A ground-state bootstrap for the compass ladder in a field

Each cell n ∈ ℤ has two spins ½, with Pauli matrices (Xₙ, Yₙ, Zₙ) and (X′ₙ, Y′ₙ, Z′ₙ), and

H = Σₙ [−XₙXₙ₊₁ − X′ₙX′ₙ₊₁ − 0.5 ZₙZ′ₙ − 0.25 (Zₙ + Z′ₙ)].

Without a trial state, bound ⟨Z′ₙ⟩ and the energy per cell, e, in every translation-invariant ground state.

Bounds are rounded outwards (lower ones down, upper ones up). Widths and percentages come from the printed bounds.

A ground state is stationary and no local operator A can lower its energy, so ⟨[H, A]⟩ = 0 and ⟨A†[H, A]⟩ ≥ 0. For example,

[H, Xₙ] = 2i(−0.25Yₙ − 0.5YₙZ′ₙ),
[H, Zₙ] = 2i(Xₙ₋₁Yₙ + YₙXₙ₊₁),
[H, X′ₙ] = 2i(−0.25Y′ₙ − 0.5ZₙY′ₙ),
[H, Z′ₙ] = 2i(X′ₙ₋₁Y′ₙ + Y′ₙX′ₙ₊₁).

A semidefinite program over locally translation-invariant density matrices on five spins (ordered 1, 1′, 2, …) gives only ⟨Z′ₙ⟩ ≥ −1. Each line adds one equation, or the real part of one inequality, rescaled and with its strings translated to the origin. It was picked for its gain and brevity, from up to 12 violated ones tried at that step. Its value at the previous optimum and the program's new bound follow.
- A = 3X′₁ + Z₁X′₁: ⟨11Z′₁ + 13Z₁Z′₁ + 4X₁X₂⟩ ≥ 0 (was −11.00), and still ⟨Z′ₙ⟩ ≥ −1.
- A = X₁X′₁: ⟨Z₁ + Z′₁⟩ ≥ 0 (was −1.82), and now ⟨Z′ₙ⟩ ≥ −0.428.
- A = 3X′₁ + iY′₁: ⟨6Z₁ − 5Z′₁ − 10Z₁Z′₁ − 4X′₁X′₂⟩ ≤ −3 (was 3.28), and now ⟨Z′ₙ⟩ ≥ −0.315.
- A = 3X₁X′₁ + iY₁X′₁: ⟨5Z₁ + 5Z′₁ − 3Z₁Z′₁ + 4X₁X₂⟩ ≥ 3 (was −1.07), and now ⟨Z′ₙ⟩ ≥ −0.236.

Starting afresh from e ≤ 2.065:
- A = X₁ + 2iY₁Z′₁: ⟨5Z₁ − 4Z′₁ + 10Z₁Z′₁ + 32X₁X₂ + 32X′₁X′₂⟩ ≥ 8 (was −62.99), and now e ≤ 0.215.
- A = 2X′₁ + iY′₁ + Z₁X′₁: ⟨5Z₁ − 7Z′₁ − 8Z₁Z′₁ − 4X₁X₂ − 4X′₁X′₂⟩ ≤ −4 (was 18.35), and now e ≤ 0.046.
- A = 3X₁X′₁ + iY₁X′₁: ⟨5Z₁ + 5Z′₁ − 3Z₁Z′₁ + 4X₁X₂⟩ ≥ 3 (was −11.82), and now e ≤ −0.242.
The short conditions tried left ⟨Z′ₙ⟩ ≤ 1 almost or wholly unchanged.

The state may be averaged over complex conjugation and over the Pauli strings that commute with H, which settles many equations. With the remaining ones that fit the window (for single strings A within it), and the inequalities of all A on k adjacent spins, the bounds are as follows. Widths are those of e, relative to the estimate |e| ≈ 2.07217 from the trial state below.

spins | k | equations | ⟨Z′ₙ⟩ | e | width / |e| | time
4 | 1 | 0 | −1 to 1 | −2.157 to 0.126 | 110% | 0.09 s
5 | 2 | 5 | 0.063 to 1 | −2.096 to −0.997 | 53% | 0.3 s
6 | 3 | 36 | 0.145 to 0.861 | −2.087 to −1.231 | 41% | 3 s

A matrix-product state of bond dimension 16 has ⟨Z′ₙ⟩ = 0.1647 and proves e ≤ −2.07217. On six spins:

conditions | ⟨Z′ₙ⟩
equations only | −0.832 to 0.861
equations, k = 1 | −0.753 to 0.861
equations, k = 2 | 0.114 to 0.861
equations, k = 3 | 0.145 to 0.861
e ≤ −2.07217 only | 0.076 to 0.375
equations, k = 3, e ≤ −2.07217 | 0.153 to 0.245

The interval from commutators, of width 0.716, is 2.4 times wider than the one from the trial energy, of width 0.299. On six spins positivity alone gives e ≥ −2.087, and commutators add nothing to these digits. Without a trial state, the best bounds are 0.145 ≤ ⟨Z′ₙ⟩ ≤ 0.861 and −2.087 ≤ e ≤ −1.231. They come from the first table's row for six spins. The programs' certificates are not printed.